Alignment of trichloroborane in 80 GW/cm²

Treat trichloroborane (SMILES ClB(Cl)Cl) as a rigid symmetric top with B = 3.159 GHz. A nonresonant laser of 80 GW/cm², polarized linearly, acts on its polarizability anisotropy of −3.3 Å³ (B3LYP/def2-TZVPPD). The coupling is 0.3163 GHz per Å³·GW/cm². In units of B, rounded, with constants dropped and nuclear spin ignored,

H = J² + 26.4 cos²θ,

where θ is the angle between axis and field. The angular momentum J has projection M = 2 on the field and K = 2 on the axis. Bound the lowest energy E in this sector, and its ⟨cos²θ⟩. All claims are about this model, not about experiment.

Bounds, including derived ones and the tabulated min U and max U, are rounded outwards (lower ones down, upper ones up). Slacks come from the printed numbers.

Put c = cos θ and write the state's θ dependence as (1 + c)²f(c). Then H takes f to −(1 − c²)f″ + (−4 + 6c)f′ + (6 + 26.4c²)f. Dropping the derivatives gives E ≥ 6.00, from c = 0. The field-free state f = 1 has ⟨c⟩ = 2/3 and ⟨c²⟩ = 11/21, so E ≤ 19.829.

For f = exp(∫W dc) the local energy is

U = 6 + 26.4c² + (−4 + 6c)W − (1 − c²)(W′ + W²),

and Barta's inequalities put E between its least and greatest values on [−1, 1]. The least is concave in W, so finding a good polynomial W is a convex problem.

W = −1.6 gives U = 9.84 − 9.6c + 28.96c², with minimum 9.04 at c = 0.17.

W = −1.09 − 2.96c gives U = 12.1319 − 1.1528c − 1.8935c² + 6.4528c³ + 8.7616c⁴, with minima 11.872 at c = −0.64 and 11.856 at c = 0.28.

W = −1.138 − 2.99c − 1.1c² gives U ≈ 12.247 + 0.5268c − 0.2787c² − 8.5728c³ + 10.2337c⁴ + 6.578c⁵ + 1.21c⁶, with minima 12.195 at c = −0.14 and 12.195 at c = 0.43.

In the table, Ritz's upper bound uses a polynomial f of one degree more than W. Degree 25 gives E ≤ 12.42221020, which is 7.41 below the field-free state's energy. Slack is the distance from min U up to that bound, relative to 7.41. The moments are those of the dual optimum, an uncertified distribution on the lowest points of U.

degree of W | min U | slack | max U | Ritz | ⟨c⟩ | ⟨c²⟩ | time
0 | 9.0 | 46% | 49 | 12.87 | 0.163 | 0.027 | 30 ms
1 | 11.85 | 7.7% | 25 | 12.69 | 0.169 | 0.110 | 50 ms
2 | 12.19 | 3.1% | 25 | 12.440 | 0.169 | 0.110 | 60 ms
3 | 12.31 | 1.5% | 20.6 | 12.4269 | 0.168 | 0.113 | 70 ms
5 | 12.395 | 0.37% | 17.9 | 12.422242 | 0.166 | 0.112 | 100 ms
7 | 12.4141 | 0.11% | 15.9 | 12.42221029 | 0.166 | 0.112 | 200 ms
10 | 12.4207 | 0.020% | 24 | 12.42221020 | 0.165 | 0.112 | 300 ms

The state of degree 25 has ⟨c⟩ = 0.165 and ⟨c²⟩ = 0.112. Altogether 12.4207 ≤ E ≤ 12.42221020, or about 39.24 GHz for trichloroborane. Ritz's bound is at least as close as Barta's in every row.

E is concave in the coupling x = −26.4 of cos²θ, with slope −⟨cos²θ⟩. Lower bounds on either side (each from its own W), with the Ritz bound at x (rounded up), therefore enclose the slope. W of degree 0 gives E ≥ 9 at x = −56.4 and E ≥ 2 at 3.6, so (9 − 13)/30 ≤ ⟨cos²θ⟩ ≤ (13 − 2)/30, or −0.14 ≤ ⟨cos²θ⟩ ≤ 0.37 (one side is trivial). W of degree 1 gives E ≥ 12.8 at x = −36.4 and E ≥ 10.5 at −16.4, so (12.8 − 12.5)/10 ≤ ⟨cos²θ⟩ ≤ (12.5 − 10.5)/10, or 0.03 ≤ ⟨cos²θ⟩ ≤ 0.20. W of degree 10 gives E ≥ 12.5315 at x = −27.4 and E ≥ 12.3067 at −25.4, so (12.5315 − 12.4223)/1 ≤ ⟨cos²θ⟩ ≤ (12.4223 − 12.3067)/1, or 0.1092 ≤ ⟨cos²θ⟩ ≤ 0.1156.

Gaps and ratios use the printed bounds unless stated. Intermediate decimals and uncertified values are each rounded from full precision. The final lower bound is the table's at degree 10.